A donor with mass ratio 0.1, m = 2, odd in z: a lower bound from the local energy, built term by term

An electron moves at distance r from a charge 1 fixed at the origin, and at distance ρ from the z axis. Its mass is 0.1 along z and 1 across, so throughout, the z terms of ∇² and of products of gradients are divided by 0.1. E is the lowest level with angular momentum 2 about the z axis that is odd in z. In the crystal's effective atomic units
  H = −∇²/2 + V, with V = −1/r.
A large variational calculation gives E ≈ −0.0111977 (computed), and the continuum for this symmetry starts at 0. The task is to prove a lower bound without a basis set.

The configurations are 0 ≤ ρ ≤ r. The lowest state is unique and has no nodes beyond those that its symmetry forces, so it is χ times a function of r and ρ, where χ = (x + iy)²z. As ∇²χ = 0, ∇²(χf) = χΔf, where Δf = ∇²f + 2∇χ·∇f/χ. Then
  |∇r|² = 10 − 9ρ²/r², |∇ρ|² = 1, ∇r·∇ρ = ρ/r, Δr = 26/r + 9ρ²/r³, Δρ = 5/ρ.

The local energy of φ = χ exp(−S) is
  W = Hφ/φ = V + ΔS/2 − |∇S|²/2.
For any state ψ of this form, integration by parts gives ⟨ψ|H − W|ψ⟩ = ∫|∇ψ − ψ∇φ/φ|²/2 ≥ 0, so E ≥ inf W (Barta's inequality). Here S must be finite inside the region. It may have cusps, but no kink across a surface, which would add a delta function to W. W is concave in the coefficients of S, so optimizing them is a convex problem with one constraint for each configuration, and only a few constraints are active. Adding a multiple of f to S changes W at the rate Δf/2 − ∇S·∇f. It can raise the best bound by at most its coefficient times the sum of these rates, weighted by the active constraints' Lagrange multipliers. Limits are for ε → 0⁺. Where W diverges, the constraint is that its leading coefficient is not negative, and the rates are those of that coefficient. The rates use the printed coefficients. Multipliers and optimized values are only computed. The multipliers add up to 1, apart from those where W diverges, and negligible ones are left out. “Proved” means that W ≥ the bound, with its denominators cleared, was verified rigorously for all configurations by Bernstein subdivision. Proved bounds are rounded down, and the gaps and their percentages come from the bounds and E as printed.

Start with S = αr, for which
  W = (13α − 1)/r + 9αρ²/(2r³) − 5α² + 9α²ρ²/(2r²).
With α = 0.077, E ≥ −0.0297 is proved, which leaves a gap of 0.019 to the computed E.
At the optimum, the active constraints are:
  (1) r = 50, ρ = 0 (along the axis): W = −5α² + 0.26α − 0.02, multiplier 1
  (2) r = ε, ρ = 0 (at the origin, along the axis): εW → 13α − 1, multiplier 0.039
Constraint (1) lies on ρ = 0, where
  W = (13α − 1)/r − 5α².

Each new term comes from a scan of simple ones, with constants sized from the variational wave function. Every candidate in turn is added, with all the coefficients roughly optimized, and one is picked by how much of the gap it closes, with a penalty for a long Δf. The other candidates shown are sampled afterwards, favouring those that gain, but leaving out any that beat it or nearly tie. Pairs of the candidates shown are tried too, though some may be skipped. A pair is kept only if it looks clearly better than those tried that include the term picked and have no tiny coefficient. The search also tries dropping a term that it added earlier, or changing any constant in it. These tries are reported only when they are adopted.

Round 1. About 55 candidates are tried for a term βf, including these:
  f = r/(3000 + ρ²), Δf = 26/(r(3000 + ρ²)) + 9ρ²/(r³(3000 + ρ²)) − 12r/(3000 + ρ²)² − 4ρ²/(r(3000 + ρ²)²) + 8rρ²/(3000 + ρ²)³. It makes ε²W → −β²/183012500000 at r = 1/ε + 50, ρ = 50, so β = 0.
  f = ln(20 + r), Δf = 26/(r(20 + r)) + 9ρ²/(r³(20 + r)) − 10/(20 + r)² + 9ρ²/(r²(20 + r)²).
  f = ρ²/r, Δf = 12/r − 10ρ²/r³ − 27ρ⁴/r⁵.
  f = ln(100 + ρ), Δf = 5/(ρ(100 + ρ)) − 1/(100 + ρ)². It makes εW → β/40 at r = 50 + ε, ρ = ε, so β ≥ 0.
  f = ρ, Δf = 5/ρ. It makes εW → 5β/2 at r = 50 + ε, ρ = ε, so β ≥ 0.
  f = ρ⁴/(20 + r)³, Δf = 32ρ²/(20 + r)³ − 102ρ⁴/(r(20 + r)⁴) − 27ρ⁶/(r³(20 + r)⁴) − 108ρ⁶/(r²(20 + r)⁵) + 120ρ⁴/(20 + r)⁵.
With all the coefficients optimized again:
  f | rates at (1), (2) | weighted sum | best β | bound
  ln(20 + r) | −0.0083, 0.65 | 0.017 | no gain (meaning under about 1% of what is left to gain)
  ρ²/r | 0.12, 6 | 0.35 | 0.017 | −0.0239
  ln(100 + ρ) | +∞, +∞ | +∞ | 9.5 | −0.0127
  ρ | +∞, +∞ | +∞ | 0.083 | −0.0147
  ρ⁴/(20 + r)³ | 0, 0 | 0 | no gain
Keep ln(100 + ρ), so that S = αr + β ln(100 + ρ).
With β = 9 and α = 0.047, E ≥ −0.01274 is proved, which leaves a gap of 0.0015.
At the optimum, the active constraint is:
  (1) r = 39.7, ρ = 23.2 (at 36° to the axis): multiplier 1

Round 2. About 55 candidates are tried for a term γf, including these:
  f = r/(3000 + ρ²). It makes ε²W → −γ²/183012500000 at r = 1/ε + 50, ρ = 50, so γ = 0.
  f = ln(3000 + ρ²), Δf = 12/(3000 + ρ²) − 4ρ²/(3000 + ρ²)².
  f = ρ²/r.
  f = ρ⁴/(r³(200 + r)), Δf = 32ρ²/(r³(200 + r)) + 18ρ⁴/(r⁵(200 + r)) − 135ρ⁶/(r⁷(200 + r)) + 26ρ⁴/(r⁴(200 + r)²) − 63ρ⁶/(r⁶(200 + r)²) + 20ρ⁴/(r³(200 + r)³) − 18ρ⁶/(r⁵(200 + r)³).
  f = ρ³/(20 + r)², Δf = 21ρ/(20 + r)² − 64ρ³/(r(20 + r)³) − 18ρ⁵/(r³(20 + r)³) − 54ρ⁵/(r²(20 + r)⁴) + 60ρ³/(20 + r)⁴.
With all the coefficients optimized again:
  f | rate at (1) | best γ | bound
  ln(3000 + ρ²) | 0.00029 | 0.64 | −0.01257
  ρ²/r | 0.077 | 0.0042 | −0.01244
  ρ⁴/(r³(200 + r)) | 0.00064 | 0.22 | −0.01259
  ρ³/(20 + r)² | 0.035 | 0.022 | −0.01207
Keep ρ³/(20 + r)², so that S = αr + β ln(100 + ρ) + γρ³/(20 + r)².
With γ = 0.022, β = 8.4 and α = 0.0478, E ≥ −0.01209 is proved, which leaves a gap of 0.00089.
At the optimum, the active constraints are:
  (1) r = 27.9, ρ = 18.3 (at 41° to the axis): multiplier 0.58
  (2) r = 209, ρ = 59 (at 16° to the axis): multiplier 0.36
  (3) r = 40, ρ = 40 (perpendicular to the axis): multiplier 0.06
Constraint (3) lies on r = ρ, where
  W = (35α − 2)/(2ρ) + 5β/(2ρ(100 + ρ)) − β/(2(100 + ρ)²) + 21γρ/(2(20 + ρ)²) − 41γρ²/(20 + ρ)³ + 3γρ³/(20 + ρ)⁴ − (α + β/(100 + ρ) + 3γρ²/(20 + ρ)² − 2γρ³/(20 + ρ)³)²/2.

Round 3. About 50 candidates are tried for a term δf, including these:
  f = ρ⁴/r³, Δf = 32ρ²/r³ + 18ρ⁴/r⁵ − 135ρ⁶/r⁷.
  f = ρ²/(200 + r), Δf = 12/(200 + r) − 30ρ²/(r(200 + r)²) − 9ρ⁴/(r³(200 + r)²) − 18ρ⁴/(r²(200 + r)³) + 20ρ²/(200 + r)³.
  f = ρ⁴/(50 + r)², Δf = 32ρ²/(50 + r)² − 68ρ⁴/(r(50 + r)³) − 18ρ⁶/(r³(50 + r)³) − 54ρ⁶/(r²(50 + r)⁴) + 60ρ⁴/(50 + r)⁴. It makes ε²W → −2δ² at r = 1/ε, ρ = 1/ε, so δ = 0.
  f = ρ³/(200 + r)², Δf = 21ρ/(200 + r)² − 64ρ³/(r(200 + r)³) − 18ρ⁵/(r³(200 + r)³) − 54ρ⁵/(r²(200 + r)⁴) + 60ρ³/(200 + r)⁴.
One more from the sample is left out, because its weighted sum of rates is unreliable.
With all the coefficients optimized again:
  f | rates at (1), (2), (3) | weighted sum | best δ | bound
  ρ⁴/r³ | 0.17, 0.0085, −1.2 | 0.030 | no gain
  ρ²/(200 + r) | 0.0070, 0.0027, −0.026 | 0.0035 | 0.050 | −0.01196
  ρ³/(200 + r)² | 0.0013, 0.0018, −0.0066 | 0.0010 | 0.056 | −0.01203
Keep ρ²/(200 + r), so that S = αr + β ln(100 + ρ) + γρ³/(20 + r)² + δρ²/(200 + r).
With δ = 0.05, γ = 0.016, β = 7.8 and α = 0.0478, E ≥ −0.01198 is proved, which leaves a gap of 0.00078.
At the optimum, the active constraints are:
  (1) r = 29.5, ρ = 18.7 (at 39° to the axis): multiplier 0.5798
  (2) r = 153, ρ = 53 (at 20° to the axis): multiplier 0.35
  (3) r = 64, ρ = 64 (perpendicular to the axis): multiplier 0.07
  (4) r = 0.13, ρ = 0.1 (at 50° to the axis): multiplier 0.0002

Round 4. About 50 candidates are tried for a term ηf, including these:
  f = ln(3000 + ρ²).
  f = ρ⁴/r², Δf = 32ρ²/r² − 8ρ⁴/r⁴ − 72ρ⁶/r⁶. It makes ε²W → −2η² at r = 1/ε, ρ = 1/ε, so η = 0.
  f = ρ⁴/r³.
  f = ρ⁴/(r³(50 + r)), Δf = 32ρ²/(r³(50 + r)) + 18ρ⁴/(r⁵(50 + r)) − 135ρ⁶/(r⁷(50 + r)) + 26ρ⁴/(r⁴(50 + r)²) − 63ρ⁶/(r⁶(50 + r)²) + 20ρ⁴/(r³(50 + r)³) − 18ρ⁶/(r⁵(50 + r)³).
  f = ρ⁴/(20 + r)³.
  f = ρ², Δf = 12. It makes ε²W → −2η² at r = 1/ε, ρ = 1/ε, so η = 0.
With all the coefficients optimized again:
  f | rates at (1), (2), (3), (4) | weighted sum | best η | bound
  ln(3000 + ρ²) | 0.00050, −0.00071, −0.0017, 0.0020 | −0.000077 | no gain
  ρ⁴/r³ | 0.17, 0.017, −0.79, −10 | 0.047 | 0.00053 | −0.01194
  ρ⁴/(r³(50 + r)) | 0.0025, 0.00011, −0.0077, −0.21 | 0.00091 | 0.031 | −0.01194
  ρ⁴/(20 + r)³ | 0.020, 0.0099, −0.30, 0.000019 | −0.0059 | −0.015 | −0.01190
Keep ρ⁴/(20 + r)³, so that S = αr + β ln(100 + ρ) + γρ³/(20 + r)² + δρ²/(200 + r) + ηρ⁴/(20 + r)³.
With η = −0.02, δ = 0.05, γ = 0.037, β = 7.7 and α = 0.048, E ≥ −0.01192 is proved, which leaves a gap of 0.00072.
At the optimum, the active constraints are:
  (1) r = 32, ρ = 21.6 (at 42° to the axis): multiplier 0.5698
  (2) r = 315, ρ = 75 (at 14° to the axis): multiplier 0.39
  (3) r = 50, ρ = 50 (perpendicular to the axis): multiplier 0.04
  (4) r = 0.052, ρ = 0.04 (at 50° to the axis): multiplier 0.0002

Round 5. About 45 candidates are tried for a term ζf, including these:
  f = ln(1000 + r²), Δf = 72/(1000 + r²) − 40r²/(1000 + r²)² + 36ρ²/(1000 + r²)².
  f = r²/(200 + r), Δf = 72/(200 + r) − 66r/(200 + r)² + 27ρ²/(r(200 + r)²) + 20r²/(200 + r)³ − 18ρ²/(200 + r)³.
  f = ρ⁴/r². It makes ε²W → −2ζ² at r = 1/ε, ρ = 1/ε, so ζ = 0.
  f = ρ²/(1000 + r²), Δf = 12/(1000 + r²) − 80ρ²/(1000 + r²)² + 80r²ρ²/(1000 + r²)³ − 72ρ⁴/(1000 + r²)³.
  f = r²/(20 + r), Δf = 72/(20 + r) − 66r/(20 + r)² + 27ρ²/(r(20 + r)²) + 20r²/(20 + r)³ − 18ρ²/(20 + r)³.
  f = ρ⁴/r³.
With all the coefficients optimized again:
  f | rates at (1), (2), (3), (4) | weighted sum | best ζ | bound
  ln(1000 + r²) | 0.0048, −0.0027, 0.0061, 0.036 | 0.0019 | 0.066 | −0.01184
  r²/(200 + r) | 0.058, −0.35, 0.081, 0.18 | −0.10 | −0.0076 | −0.01148
  ρ²/(1000 + r²) | −0.00039, 0.00011, −0.0070, 0.0060 | −0.00046 | −0.36 | −0.01181
  r²/(20 + r) | 0.15, −0.41, 0.20, 1.8 | −0.066 | −0.016 | −0.01174
  ρ⁴/r³ | 0.14, 0.0033, −0.98, −26 | 0.037 | 0.00050 | −0.01188
Keep r²/(200 + r), so that S = αr + β ln(100 + ρ) + γρ³/(20 + r)² + δρ²/(200 + r) + ηρ⁴/(20 + r)³ + ζr²/(200 + r).
With ζ = −0.008, η = −0.07, δ = 0.05, γ = 0.09, β = 4.77 and α = 0.055, E ≥ −0.01149 is proved, which leaves a gap of 0.00029.

In all, S = 0.055r + 4.77 ln(100 + ρ) + 0.09ρ³/(20 + r)² + 0.05ρ²/(200 + r) − 0.07ρ⁴/(20 + r)³ − 0.008r²/(200 + r)
gives E ≥ −0.01149. The gap is 1.6% of the first one, and 2.6% of the binding energy. Optimized, all the terms give −0.01148, and leaving out one that was added earlier would give:
  without ln(100 + ρ): −0.0238
  without ρ³/(20 + r)²: −0.01211
  without ρ²/(200 + r): −0.01158
  without ρ⁴/(20 + r)³: −0.01194